Bosons with three-body repulsion on the triangular superlattice at filling 1

Each site of the infinite triangular superlattice (a triangular lattice with A on one of its three sublattices and B on the others) holds any number of bosons, n = b†b. An A site (1/3 of all) has 6 AB bonds, and a B site has 3 AB bonds and 3 BB bonds.
H = −Σ_AB K_ij − 2 Σ_BB K_ij + Σ u_i, with K_ij = b_i†b_j + h.c. and u = (8/3)n(n − 1)(n − 2), to which B sites add −(3/2)n.
Bound e, the lowest energy per site at mean density ⟨n⟩ = 1.

Bounds and percentage ranges are rounded outwards (lower ends down, upper ends up). Gaps and other percentages come from the printed numbers.

Anderson's bound writes H as a sum of overlapping cluster Hamiltonians h, each at least its lowest level. A chemical potential handles the density: replacing u by v = u + 7.6n shifts e by 7.6. Each h conserves N = Σ n, so small N can be diagonalized (levels at or near the minimum are rounded down, to certified floors). For the tail of large N, h is bounded by a sum of one-site floors, since ±K_ij ≤ n_i + n_j.
An AB bond, from A to B, has h = −K₁₂ + (1/6)v₁ + (1/9)v₂. On |0, 2⟩, |1, 1⟩, |2, 0⟩ it is [61/45, −√2, 0; −√2, 35/18, −√2; 0, −√2, 38/15]. For N = 0…3 the lowest levels are 0, −0.07, −0.1405, 0.206. For whole n the floor is (4/9)n³ − (4/3)n² + (52/45)n ≥ 0.3n − 1/15 on A and (8/27)n³ − (8/9)n² + (73/270)n ≥ 0.3n − 56/45 on B, so h ≥ 0.3N − 59/45, which is at least −0.1112 from N = 4 on.
A BB bond has h = −2K₁₂ + (2/9)(v₁ + v₂). On |1, 1⟩, |2, 0⟩ (symmetrized) it is [122/45, −4; −4, 122/45]. For N = 0…4 the lowest levels are 0, −0.644, −1.2889, −1.281, −0.265. For whole n the floor is (16/27)n³ − (16/9)n² + (73/135)n ≥ 3n − 332/45 on each end, so h ≥ 3N − 664/45, which is at least 0.2444 from N = 5 on.
So e ≥ −7.6 + 2 × (−0.1405) − 1.2889 ≥ −9.170.

For the star of bonds around an A site, let h be 0.14u + 0.78n at the centre, plus the mean of 0.06u + 0.44n − 0.72K over its 6 AB neighbours. For N = 0…11 the lowest levels are 0, −0.046, −0.092, −0.135, −0.172, −0.202, −0.223, −0.235, −0.2359, −0.225, −0.2, −0.16, and none is below −0.101 from there to N = 17. For whole n the floor is (28/75)n³ − 1.12n² + (121/150)n ≥ 0.099n − 0.078 on the centre and (2/75)n³ − 0.08n² − (1/120)n ≥ 0.099n − 0.322 on each of 6 tips, so h ≥ 0.099N − 2.01, which is at least −0.228 from N = 18 on.
For the star of bonds around a B site, let h be 0.65u + 3.94n at the centre, plus the mean of 0.43u + 2.88n − 2.64K over its 3 AB neighbours, plus the mean of 0.32u + 2.38n − 3K over its 3 BB neighbours. For N = 0…9 the lowest levels are 0, −0.696, −1.391, −1.956, −2.375, −2.65, −2.7869, −2.786, −2.645, −2.359, and none is below −1.919 from there to N = 17. For whole n the floor is (26/15)n³ − 5.2n² + (19/24)n ≥ 1.5n − 8.35 on the centre, (86/225)n³ − (86/75)n² + (38/45)n ≥ 1.5n − 2.84 on each of 3 tips and (64/225)n³ − (64/75)n² + (91/450)n ≥ 1.5n − 292/75 on each of 3 tips, so h ≥ 1.5N − 28.55, which is at least −1.55 from N = 18 on.
The stars add up to H with u replaced by u + 6.54n, so e ≥ −6.54 + 1/3 × (−0.2359) + 2/3 × (−2.7869) ≥ −8.477.

Trial states bound e from above. The best Gutzwiller product of one-site states that was found has probabilities P(0), P(1), … ≈ 0.457, 0.395, 0.137, 0.011, <0.001, … with |⟨b⟩| = 0.82 on A, and 0.233, 0.433, 0.288, 0.044, 0.002, <0.001, … with |⟨b⟩| = 1.03 on B. From its unrounded amplitudes, on-site energy −0.5449 and hopping −7.6366 give e ≤ −8.181. Products of clusters of 2 and 1 sites, holding 1/3 of the BB bonds, give −8.198. Those of 3 sites, holding 1/3 of the AB bonds and 1/3 of the BB bonds, give −8.205. Those of 4 sites, holding 5/12 of the AB bonds and 5/12 of the BB bonds, give −8.213.

In the table, a cluster's bonds first have equal weights within a class, each with its share of its ends. Then each u, n and bond gets its own weight. The chemical potential is optimized for every entry. Sectors up to the listed N are certified one by one, on symmetric states, which hold the lowest level by Perron–Frobenius. A star's rim is the bonds among its tips. Gaps from the reweighted bounds to −8.213 are relative to T = 7.65, the size of the hopping energy in the cluster product.
clusters | sites | N ≤ | states in the largest sector | e ≥ (equal) | e ≥ (reweighted) | gap | seconds
bonds | 2, 2 | 24 | 25 | −9.169 | −9.086 | 11% | 0.1
triangles | 3 | 8 | 25 | −8.906 | −8.906 | 9.1% | 0.03
two triangles on one bond | 4, 4 | 10 | 161 | −8.704 | −8.675 | 6.0% | 0.3
stars | 7, 7 | 17 | 6077 | −8.513 | −8.476 | 3.4% | 2
stars with their rims | 7, 7 | 17 | 17739 | −8.502 | −8.476 | 3.4% | 7

Once averaged over the lattice's symmetries, a state has the same ⟨n⟩, ⟨u⟩ and ⟨K⟩ throughout each class, and reweighting exploits that. The optimum of the equally weighted stars with their rims has these uncertified averages:
part | averages | its best share of the class's u or K
α: 1 A site of degree 6 | ⟨n⟩ = 0.70, ⟨u⟩ = 0.15 | 0.28
β: 6 B sites of degree 3 | ⟨n⟩ = 1.22, ⟨u⟩ = −1.07 | 0.11
6 AB bonds α–β | ⟨K⟩ = 1.76 | 0.24
6 BB bonds β–β | ⟨K⟩ = 2.30 | 0.06
γ: 1 B site of degree 6 | ⟨n⟩ = 1.12, ⟨u⟩ = −1.07 | 0.59
δ: 3 A sites of degree 3 | ⟨n⟩ = 0.64, ⟨u⟩ = 0.10 | 0.72
ε: 3 B sites of degree 3 | ⟨n⟩ = 1.09, ⟨u⟩ = −1.15 | 0.30
3 AB bonds γ–δ | ⟨K⟩ = 1.63 | 0.76
3 BB bonds γ–ε | ⟨K⟩ = 2.10 | 0.94
6 AB bonds δ–ε | ⟨K⟩ = 1.62 | <0.01
After reweighting, ⟨u⟩ = 0.12 on A sites, ⟨u⟩ = −1.06 on B sites, ⟨K⟩ = 1.70 on AB bonds and ⟨K⟩ = 2.20 on BB bonds. Leaving the weights of n, of u or of the bonds unoptimized gives −8.493, −8.492 or −8.494. With all weights free, also making equivalent sites agree on every P(n) up to n = 4 gives −8.475. Thus −8.475 ≤ e ≤ −8.213, and the Gutzwiller bound is too high by 0.41% to 3.9% of T.

With the hopping scaled by s, using reweighted stars:
s | e ≥ | Gutzwiller e ≤ | its largest |⟨b⟩|
1/4 | −2.848 | −2.727 | 0.97
1/2 | −4.646 | −4.453 | 1.00
3/4 | −6.539 | −6.290 | 1.02
5/4 | −10.439 | −10.104 | 1.04
3/2 | −12.417 | −12.048 | 1.04
2 | −16.407 | −15.980 | 1.05
As e is concave in s, the true hopping energy at s = 1 is at least (−16.407 + 8.213)/1 = −8.194 and at most (−8.213 + 2.848)/0.75 < −7.153.